From DQ towards DQG, one inequality at a time: H₃S⁺, (6e, 6o)

The model geometry is C3v, with these bond lengths in Å: each S–H 1.36. Angle: H1–S–H2 95°. H is the Coulomb Hamiltonian of 6 electrons in the 6 natural orbitals of a ¹A′ CASSCF/cc-pVDZ solution, with 6 inner orbitals (5 a′, 1 a″) kept full. This finite model is defined by its integrals in double precision, and its lower bounds say nothing about the continuum.

Orbitals (Cs labels; main atomic weights):
1 (a′): σ(S–H); S 3p 55%, H 1s 33%
2 (a′): σ(S–H1); S 3p 55%, H1 1s 28%
3 (a″): σ(S–H2, S–H3); S 3p 55%, H2/H3 1s 42%
4 (a′): σ*(S–H1); S 3p 41%, H1 1s 37%
5 (a″): σ*(S–H2, S–H3); H2/H3 1s 56%, S 3p 41%
6 (a′): σ*(S–H); H 1s 56%, S 3s 19%

The determinant Φ with occupations |222000⟩ lies at −398.9725 hartree. E is H's lowest singlet eigenvalue, in millihartree (mEh) from there, and −E will be called the correlation energy. Starting from the DQ lower bound, how much does each short violated inequality of type G buy?

Energy bounds are rounded outwards (lower ones down, upper ones up). The gaps and percentages that follow come from the printed numbers.

⟨H⟩ is linear in the one- and two-electron density matrices (the moments), so its minimum under conditions that every state obeys is a lower bound, here certified in interval arithmetic. The minimizing moments are called the optimum. With annihilators a, occupations n = a†a and their total N, ⟨B†B⟩ ≥ 0 for any linear combination B of monomials aa (D), a†a† (Q) or a†a (G). The moments are spin-invariant, and obey the sum rules ⟨X(N − 6)⟩ = ⟨XS_z⟩ = 0 for X = 1 or a†a.

Full CI (95 ¹A′ functions) gives a state Ψ with the leading weights |222000⟩ 0.965, |202200⟩ 0.0055, |220020⟩ 0.0055, |112101⟩ 0.0046, |121011⟩ 0.0046, |211110⟩ 0.0030 and occupations 1.982, 1.974, 1.974, 0.024, 0.024, 0.022. Ψ proves E ≤ −51.28 and is numerically exact, so a lower bound's gap to that is its own slack. DQ gives E ≥ −117.3, a gap of 129% of the correlation energy, and DQG gives E ≥ −54.67 (6.6%, in 0.05 s). Each step below finds a few monomials that expose a violation in the last optimum, imposes the condition on all their combinations (a small block of its matrix), and minimizes again. Progress is given as a share of the way from DQ to DQG. Moments are uncertified, and those of the DQ optimum include the occupations 1.955, 1.955, 1.955, 0.045, 0.045, 0.045.

Step 1. The optimum violates G on orbitals 2 [σ(S–H1)], 3 [σ(S–H2, S–H3)], 4 [σ*(S–H1)] and 5 [σ*(S–H2, S–H3)]. Take B₁ = a†₅↓a₃↓, B₂ = a†₄↑a₂↑ and B₃ = a†₃↑a₅↑.
rounded mean of | Ψ | DQ
B₁†B₁ = n₃↓(1−n₅↓) = n₃↓ − n₃↓n₅↓ | 0.983 | 0.977
B₂†B₂ = n₂↑(1−n₄↑) = n₂↑ − n₂↑n₄↑ | 0.983 | 0.977
B₃†B₃ = (1−n₃↑)n₅↑ = n₅↑ − n₃↑n₅↑ | 0.008 | 0.023
B₁†B₂ = a†₃↓a₅↓a†₄↑a₂↑ = −a†₃↓a†₄↑a₅↓a₂↑ | 0.001 | 0.000
B₁†B₃ = a†₃↓a₅↓a†₃↑a₅↑ = a†₃↑a†₃↓a₅↓a₅↑ | −0.074 | −0.152
B₂†B₃ = a†₂↑a₄↑a†₃↑a₅↑ = a†₂↑a†₃↑a₅↑a₄↑ | −0.003 | −0.149
For B = B₁ + B₂ + 5B₃, the last column gives ⟨B†B⟩ = 0.977 + 0.977 + 25×0.023 + 2×0.000 − 10×0.152 − 10×0.149 = −0.481, against 1.398 in Ψ. Then E ≥ −112.0, up by 5.3, and 8.5% of the way.

Step 2. The optimum violates G on orbitals 1 [σ(S–H)], 2 [σ(S–H1)], 3 [σ(S–H2, S–H3)], 4 [σ*(S–H1)], 5 [σ*(S–H2, S–H3)] and 6 [σ*(S–H)]. Take B₁ = a†₆↓a₁↓, B₂ = a†₃↑a₅↑ and B₃ = a†₂↑a₄↑.
rounded mean of | Ψ | after step 1
B₁†B₁ = n₁↓(1−n₆↓) = n₁↓ − n₁↓n₆↓ | 0.985 | 0.978
B₂†B₂ = (1−n₃↑)n₅↑ = n₅↑ − n₃↑n₅↑ | 0.008 | 0.022
B₃†B₃ = (1−n₂↑)n₄↑ = n₄↑ − n₂↑n₄↑ | 0.008 | 0.020
B₁†B₂ = a†₁↓a₆↓a†₃↑a₅↑ = −a†₁↓a†₃↑a₆↓a₅↑ | −0.036 | −0.153
B₁†B₃ = a†₁↓a₆↓a†₂↑a₄↑ = −a†₁↓a†₂↑a₆↓a₄↑ | −0.036 | −0.134
B₂†B₃ = a†₅↑a₃↑a†₂↑a₄↑ = −a†₂↑a†₅↑a₄↑a₃↑ | 0.005 | −0.012
For B = B₁ + 3B₂ + 3B₃, the last column gives ⟨B†B⟩ = 0.978 + 9×0.022 + 9×0.020 − 6×0.153 − 6×0.134 − 18×0.012 = −0.582, against 0.787 in Ψ. Then E ≥ −109.2, up by 2.8, and 13% of the way.

Step 3. The optimum violates G on orbitals 5 [σ*(S–H2, S–H3)] and 6 [σ*(S–H)]. Take B₁ = a†₅↑a₆↑ and B₂ = a†₆↓a₅↓.
rounded mean of | Ψ | after step 2
B₁†B₁ = (1−n₅↑)n₆↑ = n₆↑ − n₅↑n₆↑ | 0.011 | 0.000
B₂†B₂ = n₅↓(1−n₆↓) = n₅↓ − n₅↓n₆↓ | 0.012 | 0.000
B₁†B₂ = a†₆↑a₅↑a†₆↓a₅↓ = a†₆↑a†₆↓a₅↓a₅↑ | 0.004 | 0.012
In the last column B₁ has a mean square of about zero, which by Cauchy–Schwarz leaves no room for such a cross term. For B = B₁ − B₂, ⟨B†B⟩ = 0.000 + 0.000 − 2×0.012 = −0.024, against 0.015 in Ψ. Then E ≥ −107.9, up by 1.3, and 15% of the way.

Step 4. The optimum violates G on orbitals 1 [σ(S–H)], 2 [σ(S–H1)], 4 [σ*(S–H1)] and 6 [σ*(S–H)]. Take B₁ = a†₆↓a₁↓, B₂ = a†₁↑a₆↑ and B₃ = a†₂↓a₄↓.
rounded mean of | Ψ | after step 3
B₁†B₁ = n₁↓(1−n₆↓) = n₁↓ − n₁↓n₆↓ | 0.985 | 0.979
B₂†B₂ = (1−n₁↑)n₆↑ = n₆↑ − n₁↑n₆↑ | 0.005 | 0.021
B₃†B₃ = (1−n₂↓)n₄↓ = n₄↓ − n₂↓n₄↓ | 0.008 | 0.021
B₁†B₂ = a†₁↓a₆↓a†₁↑a₆↑ = a†₁↑a†₁↓a₆↓a₆↑ | −0.049 | −0.152
B₁†B₃ = a†₁↓a₆↓a†₂↓a₄↓ = −a†₁↓a†₂↓a₆↓a₄↓ | −0.004 | −0.144
B₂†B₃ = a†₆↑a₁↑a†₂↓a₄↓ = −a†₂↓a†₆↑a₄↓a₁↑ | 0.001 | 0.000
For B = B₁ + 3B₂ + 3B₃, the last column gives ⟨B†B⟩ = 0.979 + 9×0.021 + 9×0.021 − 6×0.152 − 6×0.144 + 18×0.000 = −0.419, against 0.802 in Ψ. Then E ≥ −103.0, up by 4.9, and 23% of the way.

Step 5. The optimum violates G on orbitals 4 [σ*(S–H1)] and 6 [σ*(S–H)]. Take B₁ = a†₆↑a₄↓ and B₂ = a†₄↑a₆↓.
rounded mean of | Ψ | after step 4
B₁†B₁ = n₄↓(1−n₆↑) = n₄↓ − n₄↓n₆↑ | 0.009 | 0.002
B₂†B₂ = (1−n₄↑)n₆↓ = n₆↓ − n₄↑n₆↓ | 0.008 | 0.000
B₁†B₂ = a†₄↓a₆↑a†₄↑a₆↓ = −a†₄↑a†₄↓a₆↓a₆↑ | −0.004 | −0.010
In the last column B₂ has a mean square of about zero, which by Cauchy–Schwarz leaves no room for such a cross term. For B = B₁ + B₂, ⟨B†B⟩ = 0.002 + 0.000 − 2×0.010 = −0.018, against 0.009 in Ψ. Then E ≥ −102.4, up by 0.6, and 24% of the way.

Step 6. The optimum violates G on orbitals 1 [σ(S–H)], 3 [σ(S–H2, S–H3)], 5 [σ*(S–H2, S–H3)] and 6 [σ*(S–H)]. Take B₁ = a†₅↑a₃↑, B₂ = a†₅↓a₃↓ and B₃ = a†₁↑a₆↑.
rounded mean of | Ψ | after step 5
B₁†B₁ = n₃↑(1−n₅↑) = n₃↑ − n₃↑n₅↑ | 0.983 | 0.979
B₂†B₂ = n₃↓(1−n₅↓) = n₃↓ − n₃↓n₅↓ | 0.983 | 0.979
B₃†B₃ = (1−n₁↑)n₆↑ = n₆↑ − n₁↑n₆↑ | 0.005 | 0.018
B₁†B₂ = a†₃↑a₅↑a†₅↓a₃↓ = −a†₃↑a†₅↓a₅↑a₃↓ | 0.000 | 0.000
B₁†B₃ = a†₃↑a₅↑a†₁↑a₆↑ = −a†₁↑a†₃↑a₆↑a₅↑ | −0.004 | −0.130
B₂†B₃ = a†₃↓a₅↓a†₁↑a₆↑ = −a†₁↑a†₃↓a₆↑a₅↓ | −0.036 | −0.138
For B = B₁ + B₂ + 6B₃, the last column gives ⟨B†B⟩ = 0.979 + 0.979 + 36×0.018 + 2×0.000 − 12×0.130 − 12×0.138 = −0.610, against 1.666 in Ψ. Then E ≥ −99.9, up by 2.5, and 28% of the way.

Step 7. The optimum violates G on orbitals 1 [σ(S–H)] and 3 [σ(S–H2, S–H3)]. Take B₁ = a†₁↑a₃↓ and B₂ = a†₃↑a₁↓.
rounded mean of | Ψ | after step 6
B₁†B₁ = (1−n₁↑)n₃↓ = n₃↓ − n₁↑n₃↓ | 0.006 | −0.002
B₂†B₂ = n₁↓(1−n₃↑) = n₁↓ − n₁↓n₃↑ | 0.010 | −0.002
B₁†B₂ = a†₃↓a₁↑a†₃↑a₁↓ = −a†₃↑a†₃↓a₁↓a₁↑ | −0.004 | −0.007
The last column's −0.002 for B₁ is already impossible, and the cross term makes it worse. For B = B₁ + B₂, ⟨B†B⟩ = −0.002 − 0.002 − 2×0.007 = −0.018, against 0.008 in Ψ. Then E ≥ −99.2, up by 0.7, and 29% of the way.

Step 8. The optimum violates G on orbitals 2 [σ(S–H1)] and 3 [σ(S–H2, S–H3)]. Take B₁ = a†₃↑a₃↓ and B₂ = a†₂↑a₂↓.
rounded mean of | Ψ | after step 7
B₁†B₁ = (1−n₃↑)n₃↓ = n₃↓ − n₃↑n₃↓ | 0.005 | 0.001
B₂†B₂ = (1−n₂↑)n₂↓ = n₂↓ − n₂↑n₂↓ | 0.005 | 0.000
B₁†B₂ = a†₃↓a₃↑a†₂↑a₂↓ = a†₂↑a†₃↓a₃↑a₂↓ | −0.002 | −0.006
In the last column B₂ has a mean square of about zero, which by Cauchy–Schwarz leaves no room for such a cross term. For B = B₁ + B₂, ⟨B†B⟩ = 0.001 + 0.000 − 2×0.006 = −0.011, against 0.006 in Ψ. Then E ≥ −98.7, up by 0.5, and 30% of the way.

Step 9. The optimum violates G on orbitals 2 [σ(S–H1)] and 3 [σ(S–H2, S–H3)]. Take B₁ = a†₂↑a₃↓ and B₂ = a†₃↑a₂↓.
rounded mean of | Ψ | after step 8
B₁†B₁ = (1−n₂↑)n₃↓ = n₃↓ − n₂↑n₃↓ | 0.011 | 0.001
B₂†B₂ = n₂↓(1−n₃↑) = n₂↓ − n₂↓n₃↑ | 0.011 | 0.001
B₁†B₂ = a†₃↓a₂↑a†₃↑a₂↓ = −a†₃↑a†₃↓a₂↓a₂↑ | −0.003 | −0.009
In the last column the cross term's size exceeds the Cauchy–Schwarz limit √(0.001×0.001) = 0.001. For B = B₁ + B₂, ⟨B†B⟩ = 0.001 + 0.001 − 2×0.009 = −0.016, against 0.016 in Ψ. Then E ≥ −97.9, up by 0.8, and 31% of the way.

Step 10. The optimum violates G on orbitals 4 [σ*(S–H1)], 5 [σ*(S–H2, S–H3)] and 6 [σ*(S–H)]. Take B₁ = a†₄↑a₅↓ and B₂ = a†₅↑a₆↓.
rounded mean of | Ψ | after step 9
B₁†B₁ = (1−n₄↑)n₅↓ = n₅↓ − n₄↑n₅↓ | 0.010 | 0.006
B₂†B₂ = (1−n₅↑)n₆↓ = n₆↓ − n₅↑n₆↓ | 0.008 | −0.001
B₁†B₂ = a†₅↓a₄↑a†₅↑a₆↓ = −a†₅↑a†₅↓a₆↓a₄↑ | 0.002 | 0.009
The last column's −0.001 for B₂ is already impossible, and the cross term makes it worse. For B = B₁ − B₂, ⟨B†B⟩ = 0.006 − 0.001 − 2×0.009 = −0.013, against 0.014 in Ψ. Then E ≥ −96.9, up by 1.0, and 33% of the way.

Some later steps, taken in the same way:
step | type | the block's lowest eigenvalue | E ≥ | of the way | gap over −E
15 | G | −0.0071 | −90.4 | 43% | 76%
20 | G | −0.0046 | −87.8 | 47% | 71%
30 | G | −0.0027 | −85.5 | 51% | 67%
40 | G | −0.0017 | −84.6 | 52% | 65%

At step 10, withdrawing the block of step 1, 2, 3, 4, 5, 6, 7, 8, 9 or 10 would cost 4.7, 2.0, 0.1, 3.6, 1.1, 1.7, 0.6, 1.7, 1.0 or 1.0 mEh. After step 40, the whole matrix still has an eigenvalue of −0.17 in G.